# Finding the square that refutes an approximate density matrix: one C–O π bond and one lone pair of formic anhydride

Formic anhydride (C₂H₂O₃, SMILES O=COC=O, with its heavy atoms numbered from the left). Bond lengths in Å: O1–C2 1.18. We keep 4 electrons in 3 localized RHF/6-31G orbitals, and freeze the other 34. Filled in the mean field: 1 = sp(O1), 2 = π(O1–C2). Empty: 3 = π*(O1–C2).

H = Σ h_pq E_pq + ½ Σ (pq|rs) (E_pq E_rs − δ_qr E_ps), where E_pq = a†_p↑ a_q↑ + a†_p↓ a_q↓. It is defined by these rounded integrals, in millihartree, with h_pq = h_qp and (pq|rs) = (qp|rs) = (rs|pq). Any others are zero.
h11 = −2853, h22 = −2277, h33 = −1617, h23 = −452
(11|11) = 884, (11|22) = 592, (11|33) = 482, (22|22) = 586, (22|33) = 524, (33|33) = 550
(12|12) = 69, (13|13) = 50, (23|23) = 159
(11|23) = 206, (22|23) = 96, (33|23) = −5
(12|13) = 56

Proved bounds are rounded outwards. Means, estimates and other approximate numbers below are rounded one at a time, so a list of them can miss its exact total in the last digit, and one that shows as zero may just be small.

Several common approximations to the lowest energy E of 4 electrons aren't the energy of any state, so they can fall below E. When one does, its one- and two-electron density matrices must give a negative mean to some operator that is really nonnegative. The aim is to find a simple one, a square |A|² = A†A, since the same squares are what a rigorous lower bound would need.

## A trial state

H is small enough to diagonalize numerically, so we use the ground state and its energy to choose a short trial state, allowing up to six configurations and 20 determinants in all. For an upper bound, mix these configurations, where |2↑↓⟩ means a†_1↑ a†_1↓ a†_2↑ a†_3↓ acting on the vacuum, and so on:
φ1 = |220⟩
φ2 = |202⟩
φ3 = |2↑↓⟩ − |2↓↑⟩
φ4 = |022⟩
The determinant |220⟩ has the energy −2·2853 − 2·2277 + 884 + 586 + 4·592 − 2·69 = −6560. By the Slater–Condon rules, the lower triangle of ⟨φi|H + 6560|φj⟩ is
φ1: 0
φ2: 159, 882
φ3: 0, −202, 1112
φ4: 50, 69, −112, 1686
Take ψ = 50 φ1 − 9 φ2 − 2 φ3 − φ4. Then ⟨ψ|H + 6560|ψ⟩ = −77002 and ⟨ψ|ψ⟩ = 2590, so E ≤ −6560 − 77002/2590 ≤ −6589.7.

## Three approximations

For each excited configuration φk, let v be its matrix element with φ1, d its diagonal element in the matrix above, and s = ⟨φk|φk⟩. Second-order (Epstein–Nesbet) perturbation theory gives it the amplitude −v/d and lowers the energy by v²/d. Treating the excitations as independent solves each 2 × 2 problem with φ1 exactly, which lowers the energy by √((d/2s)² + v²/s) − d/2s. The coupled electron pair approximation CEPA(0) keeps the couplings between the excitations, and solves Σ_l K_kl t_l = −v_k, with K the excited configurations' block of the matrix above. Each excitation then lowers the energy by −v t. We confine all three methods to these configurations, which we picked from the single and double excitations of φ1 in the ground state.

| configuration | v | d | s | second order | independent | CEPA(0) t | −v t |
| --- | --- | --- | --- | --- | --- | --- | --- |
| φ2 | 159 | 882 | 1 | 28.66 | 27.79 | −0.18669 | 29.68 |
| φ3 | 0 | 1112 | 2 | 0.00 | 0.00 | −0.036 | 0.00 |
| φ4 | 50 | 1686 | 1 | 1.48 | 1.48 | −0.0244 | 1.22 |

The energies are about −6590.1 from second-order perturbation theory, −6589.3 from independent excitations and −6590.9 from CEPA(0). Diagonalizing gives E ≈ −6589.8 (computed, not proved), so two of them are too low. Consider CEPA(0).

## Its density matrices

The linear equations make ⟨u|H − E₁|u⟩ stationary, for u = φ1 + Σ t φ and E₁ the energy of φ1, and its value is then Σ v t. So the method's energy is Σ w ⟨u|H|u⟩ for these unnormalized vectors u and weights w, with the amplitudes rounded:
u1 = φ1 − 0.187 φ2 − 0.036 φ3 − 0.024 φ4, with w = 1
u2 = φ1, with w = −0.038137
The last weight makes Σ w ⟨u|u⟩ = 1. With these rounded amplitudes, taking the means of all one- and two-electron operators by the same rule gives the energy −6590.9 and the occupations (1.999, 1.927, 0.074), after rounding. Only φ1 has a negative weight. So a square can be negative only if it is smaller on u1 than on φ1, for their lengths.

## The search

Let P_pp = a_p↓ a_p↑ and P_pq = a_q↓ a_p↑ + a_p↓ a_q↑ remove singlet pairs, let R_pq = (√2 a_q↑ a_p↑, a_q↓ a_p↑ + a_q↑ a_p↓, √2 a_q↓ a_p↓) remove a triplet pair, and let S_pq = ½ a_p† σ a_q, with σ the Pauli matrices. Write P12 for P_pq with p = 1 and q = 2, and so on, and sum a vector's square over its components. Squares of the P and R make up the D condition, those of their adjoints the Q condition, and those of the E and S the G condition. In each of the six types P, R, P†, R†, E and S, start from an operator A that annihilates φ1, and an operator B that takes φ1, or another configuration, to the same place as A takes an excited configuration. The mean of |A + cB|² is least at c = −⟨A†B⟩/⟨B†B⟩, where it is ⟨A†A⟩ − ⟨A†B⟩²/⟨B†B⟩. To find such pairs, compute these means for every A that annihilates φ1 and every B of its type that doesn't, apart from the E_pp and S_pp.

Of the 14 pairs with |⟨A†B⟩| > 0.02 and ⟨B†B⟩ > 0.1, the table has the eight with the largest ⟨A†B⟩²/⟨B†B⟩, taking at most two of each type.

| A | B | ⟨A†A⟩ | ⟨A†B⟩ | ⟨B†B⟩ | least mean |
| --- | --- | --- | --- | --- | --- |
| P23 | P22 | 0.0063 | −0.0720 | 0.9624 | 0.0009 |
| P33 | P22 | 0.0355 | −0.1870 | 0.9624 | −0.0008 |
| R13 | R12 | 0.2176 | −0.1756 | 5.7790 | 0.2123 |
| P22† | P33† | 0.0350 | −0.1870 | 0.9619 | −0.0014 |
| P23† | P33† | 0.0052 | 0.0720 | 0.9619 | −0.0002 |
| E21 | E31 | 0.07253 | 0.05854 | 1.92632 | 0.0708 |
| E23 | E32 | 0.0751 | −0.3740 | 1.9289 | 0.0026 |
| S23 | S32 | 0.05245 | 0.28050 | 1.44279 | −0.0021 |

An operator can take part in several excitations, and then it needs a partner for each. So in each type, take up to ten operators from the leading pairs, and try every set of two to four of them that has an A and a B and is connected by means above 0.02 in size. The best set is the one whose matrix of means ⟨X†Y⟩ has the lowest eigenvalue, after a penalty for each extra operator. Of the 23 sets tried, here is the best in each type, unless it has only two operators, with the lower triangle of its matrix of means.

For removing a singlet pair:
P33: 0.0355
P11: −0.0240, 0.9994
P22: −0.1870, 0.0045, 0.9624
Before rounding, its lowest eigenvalue is about −0.0013.

## A negative square

Among the best sets of each type, the most negative eigenvalue is about −0.0020, and comes from moving an electron with a spin matrix. Rounding its eigenvector gives the square
|S23 − 0.19 S32|²
Its matrix elements ⟨u|·|u⟩ in u1 and u2 are about 0.000014 and 0.054150. With their weights these add up to about −0.00205, and exact arithmetic confirms that the sum is negative. In ψ, which is a real state, the same square has the mean 0.00014.

## Result

So it is proved that no state, pure or mixed, has these density matrices: they break the G condition. The lowest eigenvalues of the whole D, Q and G matrices, in these operators, are about −0.0014, −0.0015 and −0.0029. Imposing all three conditions and minimizing gives a lower bound of about −6589.8 (computed, not proved), which rules out the approximate energy too, by 1.1.

# The same method for two Si–H σ bonds and one lone pair of fluorosilane with its Si–H5 bond stretched to 2.35 Å

Fluorosilane (FH₃Si, SMILES F[SiH3]), with its Si–H5 bond stretched from 1.45 to 2.35 Å. Bond lengths in Å: Si–H3 1.45. We keep 6 electrons in 5 delocalized RHF/6-31G orbitals, named by their main parts, and freeze the other 20. Filled in the mean field: 1 = p(F) + σ(Si–H3), 2 = p(F) − σ(Si–H3), 3 = σ(Si–H5). Empty: 4 = σ*(Si–H5), 5 = σ*(Si–H3). Only the repulsion integrals that round to at least 30 millihartree in size are kept, and the mean field of the others is included in h.

H = Σ h_pq E_pq + ½ Σ (pq|rs) (E_pq E_rs − δ_qr E_ps), where E_pq = a†_p↑ a_q↑ + a†_p↓ a_q↓. It is defined by these rounded integrals, in units of 10 millihartree, with h_pq = h_qp and (pq|rs) = (qp|rs) = (rs|pq). Any others are zero.
h11 = −234, h22 = −223, h33 = −173, h44 = −162, h55 = −150, h12 = −11, h15 = 3, h23 = −4, h34 = −17, h45 = −5
(11|11) = 50, (11|22) = 47, (11|33) = 23, (11|44) = 26, (11|55) = 36, (22|22) = 46, (22|33) = 23, (22|44) = 27, (22|55) = 39, (33|33) = 40, (33|44) = 39, (33|55) = 26, (44|44) = 41, (44|55) = 28, (55|55) = 47
(12|12) = 23, (15|15) = 5, (25|25) = 7, (34|34) = 12
(11|12) = 12, (11|15) = −3, (11|23) = 3, (11|34) = 6, (22|12) = 5, (22|15) = −3, (22|23) = 4, (22|34) = 6, (22|45) = 3, (33|12) = −3, (33|23) = −3, (33|34) = −6, (44|23) = −3, (44|34) = −5, (55|12) = −10, (55|13) = −4, (55|15) = −3, (55|23) = 5, (55|25) = 6, (55|34) = 7, (55|35) = 3, (55|45) = 3
(12|13) = 3, (12|25) = −6, (12|35) = −3, (12|45) = −3, (15|25) = −5, (25|35) = 3

Several common approximations to the lowest energy E of 6 electrons aren't the energy of any state, so they can fall below E.

## A trial state

H is small enough to diagonalize numerically, so we use the ground state and its energy to choose a short trial state, allowing up to six configurations and 20 determinants in all. For an upper bound, mix these configurations, where |↑↓202⟩ means a†_1↑ a†_2↓ a†_3↑ a†_3↓ a†_5↑ a†_5↓ acting on the vacuum, and so on:
φ1 = |22200⟩
φ2 = |22020⟩
φ3 = |20202⟩
φ4 = |↑↓202⟩ − |↓↑202⟩
φ5 = |2↑↓02⟩ − |2↓↑02⟩
φ6 = |02202⟩
The determinant |22200⟩ has the energy −2·234 − 2·223 − 2·173 + 50 + 46 + 40 + 4·47 + 4·23 + 4·23 − 2·23 = −798. By the Slater–Condon rules, the lower triangle of ⟨φi|H + 798|φj⟩ is
φ1: 0
φ2: 12, 51
φ3: 7, 0, 151
φ4: 10, 0, −40, 372
φ5: −6, 0, 6, 16, 256
φ6: 5, 0, 23, −54, −6, 177
Take ψ = 100 φ1 − 22 φ2 − 5 φ3 − 4 φ4 + 3 φ5 − 3 φ6. Then ⟨ψ|H + 798|ψ⟩ = −38754 and ⟨ψ|ψ⟩ = 10568, so E ≤ −798 − 38754/10568 ≤ −801.66.

## Three approximations

| configuration | v | d | s | second order | independent | CEPA(0) t | −v t |
| --- | --- | --- | --- | --- | --- | --- | --- |
| φ2 | 12 | 51 | 1 | 2.8235 | 2.6824 | −0.23529 | 2.8235 |
| φ3 | 7 | 151 | 1 | 0.3245 | 0.3238 | −0.05266 | 0.3686 |
| φ4 | 10 | 372 | 2 | 0.2688 | 0.2684 | −0.03835 | 0.3835 |
| φ5 | −6 | 256 | 2 | 0.1406 | 0.1405 | 0.02631 | 0.1579 |
| φ6 | 5 | 177 | 1 | 0.1412 | 0.1411 | −0.03221 | 0.1611 |

The energies are about −801.70 from second-order perturbation theory, −801.56 from independent excitations and −801.89 from CEPA(0). Diagonalizing gives E ≈ −801.78 (computed, not proved), so one of them is too low. Consider CEPA(0).

## Its density matrices

The linear equations make ⟨u|H − E₁|u⟩ stationary, for u = φ1 + Σ t φ and E₁ the energy of φ1, and its value is then Σ v t. So the method's energy is Σ w ⟨u|H|u⟩ for these unnormalized vectors u and weights w, with the amplitudes rounded:
u1 = φ1 − 0.235 φ2 − 0.053 φ3 − 0.038 φ4 + 0.026 φ5 − 0.032 φ6, with w = 1
u2 = φ1, with w = −0.063298
With these rounded amplitudes, taking the means of all one- and two-electron operators by the same rule gives the energy −801.89 and the occupations (1.995, 1.990, 1.888, 0.110, 0.016), after rounding. Only φ1 has a negative weight. So a square can be negative only if it is smaller on u1 than on φ1, for their lengths.

## The search

Of the 24 pairs with |⟨A†B⟩| > 0.02 and ⟨B†B⟩ > 0.1, the table has the eight with the largest ⟨A†B⟩²/⟨B†B⟩, taking at most two of each type.

| A | B | ⟨A†A⟩ | ⟨A†B⟩ | ⟨B†B⟩ | least mean |
| --- | --- | --- | --- | --- | --- |
| P44 | P33 | 0.0552 | −0.2350 | 0.9434 | −0.0033 |
| P55 | P12 | 0.0081 | 0.0760 | 1.9910 | 0.0052 |
| P12† | P55† | 0.0058 | 0.0760 | 0.9919 | 0.0000 |
| P33† | P44† | 0.05522 | −0.23500 | 0.94477 | −0.0032 |
| E25 | E52 | 0.0099 | −0.1060 | 1.9839 | 0.0042 |
| E34 | E43 | 0.11045 | −0.47000 | 1.88820 | −0.0065 |
| S25 | S52 | 0.00739 | 0.07950 | 1.48789 | 0.0031 |
| S34 | S43 | 0.0828 | 0.3525 | 1.4161 | −0.0049 |

Of the 76 sets tried, the best in each type has only two operators.

## A negative square

Among the best sets of each type, the most negative eigenvalue is about −0.0062, and comes from moving an electron. Rounding its eigenvector gives the square
|E34 + 0.25 E43|²
Its matrix elements ⟨u|·|u⟩ in u1 and u2 are about 0.00137 and 0.12500. With their weights these add up to about −0.00654, and exact arithmetic confirms that the sum is negative. In ψ, which is a real state, the same square has the mean 0.00259.

## Result

So it is proved that no state, pure or mixed, has these density matrices: they break the G condition. The lowest eigenvalues of the whole D, Q and G matrices, in these operators, are about −0.0031, −0.0030 and −0.0062. Imposing all three conditions and minimizing gives a lower bound of about −801.81 (computed, not proved), which rules out the approximate energy too, by 0.08.

# The same method for two Si–H σ bonds and one lone pair of fluorosilane with its Si–H5 bond stretched to 3.40 Å

Fluorosilane (FH₃Si, SMILES F[SiH3]), with its Si–H5 bond stretched from 1.45 to 3.40 Å. Bond lengths in Å: Si–H3 1.45. We keep 6 electrons in 5 delocalized RHF/6-31G orbitals, named by their main parts, and freeze the other 20. Filled in the mean field: 1 = p(F) + σ(Si–H3), 2 = p(F) − σ(Si–H3), 3 = σ(Si–H5). Empty: 4 = σ*(Si–H5), 5 = σ*(Si–H3). Only the repulsion integrals that round to at least 20 millihartree in size are kept, and the mean field of the others is included in h.

H = Σ h_pq E_pq + ½ Σ (pq|rs) (E_pq E_rs − δ_qr E_ps), where E_pq = a†_p↑ a_q↑ + a†_p↓ a_q↓. It is defined by these rounded integrals, in units of 10 millihartree, with h_pq = h_qp and (pq|rs) = (qp|rs) = (rs|pq). Any others are zero.
h11 = −230, h22 = −217, h33 = −144, h44 = −151, h55 = −143, h12 = −12, h15 = 4, h23 = −4, h25 = 5, h34 = −23, h35 = −2, h45 = −3
(11|11) = 51, (11|22) = 47, (11|33) = 19, (11|44) = 24, (11|55) = 36, (22|22) = 46, (22|33) = 20, (22|44) = 24, (22|55) = 41, (33|33) = 35, (33|44) = 34, (33|55) = 21, (44|44) = 35, (44|55) = 26, (55|55) = 48
(12|12) = 23, (15|15) = 5, (24|24) = 2, (25|25) = 8, (34|34) = 14, (35|35) = 2, (45|45) = 2
(11|12) = 12, (11|15) = −3, (11|23) = 2, (11|25) = −2, (11|34) = 7, (22|12) = 3, (22|15) = −4, (22|23) = 3, (22|34) = 8, (22|35) = 2, (22|45) = 2, (33|12) = −2, (33|23) = −2, (33|34) = −7, (44|15) = 2, (44|23) = −2, (44|25) = −2, (44|34) = −3, (55|12) = −11, (55|13) = −2, (55|15) = −3, (55|23) = 3, (55|24) = 2, (55|25) = 6, (55|34) = 9, (55|35) = 3, (55|45) = 3
(12|25) = −6, (12|34) = −2, (12|35) = −2, (12|45) = −3, (15|25) = −5, (23|25) = 2, (24|25) = 2, (25|35) = 2, (25|45) = 2, (35|45) = 2

Several common approximations to the lowest energy E of 6 electrons aren't the energy of any state, so they can fall below E.

## A trial state

H is small enough to diagonalize numerically, so we use the ground state and its energy to choose a short trial state, allowing up to six configurations and 20 determinants in all. For an upper bound, mix these configurations, where |↑↓202⟩ means a†_1↑ a†_2↓ a†_3↑ a†_3↓ a†_5↑ a†_5↓ acting on the vacuum, and so on:
φ1 = |22200⟩
φ2 = |22020⟩
φ3 = |20202⟩
φ4 = |↑↓202⟩ − |↓↑202⟩
φ5 = |22↑↓0⟩ − |22↓↑0⟩
φ6 = |02202⟩
The determinant |22200⟩ has the energy −2·230 − 2·217 − 2·144 + 51 + 46 + 35 + 4·47 + 4·19 + 4·20 − 2·23 = −752. By the Slater–Condon rules, the lower triangle of ⟨φi|H + 752|φj⟩ is
φ1: 0
φ2: 14, 18
φ3: 8, 0, 142
φ4: 10, 0, −42, 366
φ5: 0, 8, 0, 0, 44
φ6: 5, 0, 23, −60, 0, 181
Take ψ = 100 φ1 − 55 φ2 − 6 φ3 − 4 φ4 + 7 φ5 − 3 φ6. Then ⟨ψ|H + 752|ψ⟩ = −114185 and ⟨ψ|ψ⟩ = 13200, so E ≤ −752 − 114185/13200 ≤ −760.65.

## Three approximations

| configuration | v | d | s | second order | independent | CEPA(0) t | −v t |
| --- | --- | --- | --- | --- | --- | --- | --- |
| φ2 | 14 | 18 | 1 | 10.89 | 7.64 | −0.8462 | 11.85 |
| φ3 | 8 | 142 | 1 | 0.45 | 0.45 | −0.063 | 0.50 |
| φ4 | 10 | 366 | 2 | 0.27 | 0.27 | −0.040 | 0.40 |
| φ5 | 0 | 44 | 2 | 0.00 | 0.00 | 0.154 | 0.00 |
| φ6 | 5 | 181 | 1 | 0.14 | 0.14 | −0.0329 | 0.16 |

The energies are about −763.75 from second-order perturbation theory, −760.50 from independent excitations and −764.91 from CEPA(0). Diagonalizing gives E ≈ −761.27 (computed, not proved), so two of them are too low. Consider CEPA(0).

## Its density matrices

The linear equations make ⟨u|H − E₁|u⟩ stationary, for u = φ1 + Σ t φ and E₁ the energy of φ1, and its value is then Σ v t. So the method's energy is Σ w ⟨u|H|u⟩ for these unnormalized vectors u and weights w, with the amplitudes rounded:
u1 = φ1 − 0.846 φ2 − 0.063 φ3 − 0.04 φ4 + 0.154 φ5 − 0.033 φ6, with w = 1
u2 = φ1, with w = −0.771406
With these rounded amplitudes, taking the means of all one- and two-electron operators by the same rule gives the energy −764.91 and the occupations (1.995, 1.989, 0.521, 1.479, 0.017), after rounding. Only φ1 has a negative weight. So a square can be negative only if it is smaller on u1 than on φ1, for their lengths.

## The search

Of the 32 pairs with |⟨A†B⟩| > 0.02 and ⟨B†B⟩ > 0.1, the table has the eight with the largest ⟨A†B⟩²/⟨B†B⟩, taking at most two of each type.

| A | B | ⟨A†A⟩ | ⟨A†B⟩ | ⟨B†B⟩ | least mean |
| --- | --- | --- | --- | --- | --- |
| P34 | P33 | 0.09486 | 0.30800 | 0.23685 | −0.3057 |
| P44 | P33 | 0.71572 | −0.84600 | 0.23685 | −2.3061 |
| R24 | R23 | 4.4366 | 0.1423 | 1.5300 | 4.4234 |
| P33† | P44† | 0.71572 | −0.84600 | 0.23685 | −2.3061 |
| P34† | P44† | 0.09486 | −0.30800 | 0.23685 | −0.3057 |
| R35† | R45† | 4.4366 | −0.1423 | 1.5139 | 4.4232 |
| E34 | E43 | 1.52630 | −1.69200 | 0.56857 | −3.5089 |
| S34 | S43 | 1.07357 | 1.26900 | 0.35528 | −3.4591 |

Of the 35 sets tried, the best in each type has only two operators.

## A negative square

Among the best sets of each type, the most negative eigenvalue is about −0.7110, and comes from moving an electron. Rounding its eigenvector gives the square
|0.76 E34 + E43|²
Its matrix elements ⟨u|·|u⟩ in u1 and u2 are about 0.42113 and 2.00000. With their weights these add up to about −1.12168, and exact arithmetic confirms that the sum is negative. In ψ, which is a real state, the same square has the mean 0.54831.

## Result

So it is proved that no state, pure or mixed, has these density matrices: they break the G condition. The lowest eigenvalues of the whole D, Q and G matrices, in these operators, are about −0.4212, −0.4212 and −0.8684. Imposing all three conditions and minimizing gives a lower bound of about −761.46 (computed, not proved), which rules out the approximate energy too, by 3.45.